Free energy of a spin-1/2 Heisenberg cluster of seven sites

Quantum spins a, b, c, d, e, f, g of size 1/2 have H = ΣJ S·S′ = a·c + b·c + c·d + c·f + c·g − (b·d + b·e + d·e + d·f + e·f). With ħ and Boltzmann's constant 1, bound F = −T ln Z at T = 1.

Bounds are rounded outwards (lower ones down, upper ones up), and the gaps between them come from the printed numbers.

There are 2⁷ = 128 states. With X = S(S + 1) = 3/4, the means mₙ of Hⁿ over them are m₁ = 0, m₂ = ΣJ²XX′/3 = (5×(3/4)² + 5×(3/4)²)/3 = 15/8 and, with four triangles, bcd, bde, cdf and def, m₃ = (2/3)ΣΠ(JX) − ΣJ³XX′/6 = (2/3)(−4×27/64) − 0/6 = −9/8. Exact integer traces give the next ones as 9, −405/32, 14775/256, −58359/512.

Adding angular momenta, c·(a + b + d + f + g) ≥ −7/4, −d·(b + f) ≥ −1/2 and −e·(b + d + f) ≥ −3/4, so H ≥ −3. Likewise c·(a + b + d + f + g) ≤ 5/4, −(b·d + b·e + d·e) ≤ 3/4 and −f·(d + e) ≤ 1, so H ≤ 3.

Z/128 is the mean over the spectrum of φ(x) = exp(−x), whose derivatives alternate in sign. A Gauss, Radau or Lobatto rule replaces the spectrum by a few weighted nodes with the same first K moments. It fixes none, one or both of those two ends as nodes, and the others are the roots of an orthogonal polynomial. By Hermite's remainder it overestimates Z if it has a node at −3, and otherwise underestimates it.
K = 2: Radau gives (5/29) φ(−3) + (24/29) φ(5/8) ≈ 3.463 + 0.443, so F ≥ −6.215.
   Radau gives (24/29) φ(−5/8) + (5/29) φ(3) ≈ 1.546 + 0.009, so F ≤ −5.293.
K = 3: Lobatto gives (119/960) φ(−3) + 0.7939 φ(3/19) + (71/864) φ(3) ≈ 2.490 + 0.678 + 0.004, so F ≥ −6.007.
   Gauss, from the roots of 40x² + 24x − 75, gives 0.3930 φ((−6 − √786)/20) + 0.6070 φ((−6 + √786)/20) ≈ 2.155 + 0.202, so F ≤ −5.709.
K = 4: Radau, from the roots of 71x² − 60x − 69, gives (171/2000) φ(−3) + 0.5178 φ((30 − √5799)/71) + 0.3967 φ((30 + √5799)/71) ≈ 1.717 + 0.992 + 0.089, so F ≥ −5.881.
   Radau, from the roots of 119x² + 174x − 159, gives 0.27137 φ(−2.0988) + 0.6839 φ(0.6366) + (171/3824) φ(3) ≈ 2.213 + 0.362 + 0.002, so F ≤ −5.798.
K = 5: Lobatto, from the roots of 520x² − 87x − 561, gives 0.07573 φ(−3) + 0.4094 φ(−0.9584) + 0.4935 φ(1.126) + 0.02134 φ(3) ≈ 1.521 + 1.068 + 0.160 + 0.001, so F ≥ −5.864.
   Gauss, from the roots of 228x³ + 244x² − 948x − 201, gives 0.1527 φ(−2.560) + 0.5503 φ(−0.2034) + 0.2970 φ(1.693) ≈ 1.975 + 0.674 + 0.055, so F ≤ −5.846.
K = 6: Radau, from the roots of 31608x³ − 13075x² − 91788x + 17715, gives 0.0624762 φ(−3) + 0.20369 φ(−1.6084) + 0.505130 φ(0.19022) + 0.228706 φ(1.8319) ≈ 1.255 + 1.017 + 0.418 + 0.037, so F ≥ −5.856.
   Radau, from the roots of x³ + 1.6874x² − 3.2555x − 1.7062, gives 0.1294 φ(−2.668) + 0.4879 φ(−0.4478) + 0.3719 φ(1.428) + 0.01083 φ(3) ≈ 1.865 + 0.763 + 0.089 + 0.001, so F ≤ −5.851.

Twenty traces took <0.01 s. Gaps are relative to −T ln 128 − F, which is 1.00 at the last row's midpoint.
K | F ≥ | F ≤ | gap
6 | −5.8551 | −5.8518 | 0.33%
7 | −5.85394 | −5.85335 | 0.059%
8 | −5.853633 | −5.853543 | 0.0090%
9 | −5.853610 | −5.853597 | 0.0013%
10 | −5.8536035 | −5.8536019 | 0.00016%
11 | −5.85360308 | −5.85360293 | 1.5×10⁻⁵%
For the lower bound at K = 6, the bond-by-bond floor −5 gives −5.8616, and the floor −2.98 from a certified diagonalization gives −5.8550.

The susceptibility has χT = tr M²e^(−H/T)/Z, with M = ΣSᶻ. The same rules bound that trace, on the spectrum weighted by M², and it is divided by the opposite bound on Z. The mean of M² over all states is ΣX/3 = 7/4, that of M²H is (2/9)ΣJXX′ = 0, and higher powers of H give 107/32, −21/8, 1171/64, −995/32. With K = 12:
T | F ≥ | F ≤ | χT ≥ | χT ≤
4 | −19.653 | −19.652 | 1.753 | 1.754
2 | −10.208 | −10.207 | 1.774 | 1.775
1 | −5.854 | −5.853 | 1.892 | 1.893
1/2 | −4.118 | −4.117 | 2.239 | 2.240
1/4 | −3.464 | −3.462 | 2.62 | 2.65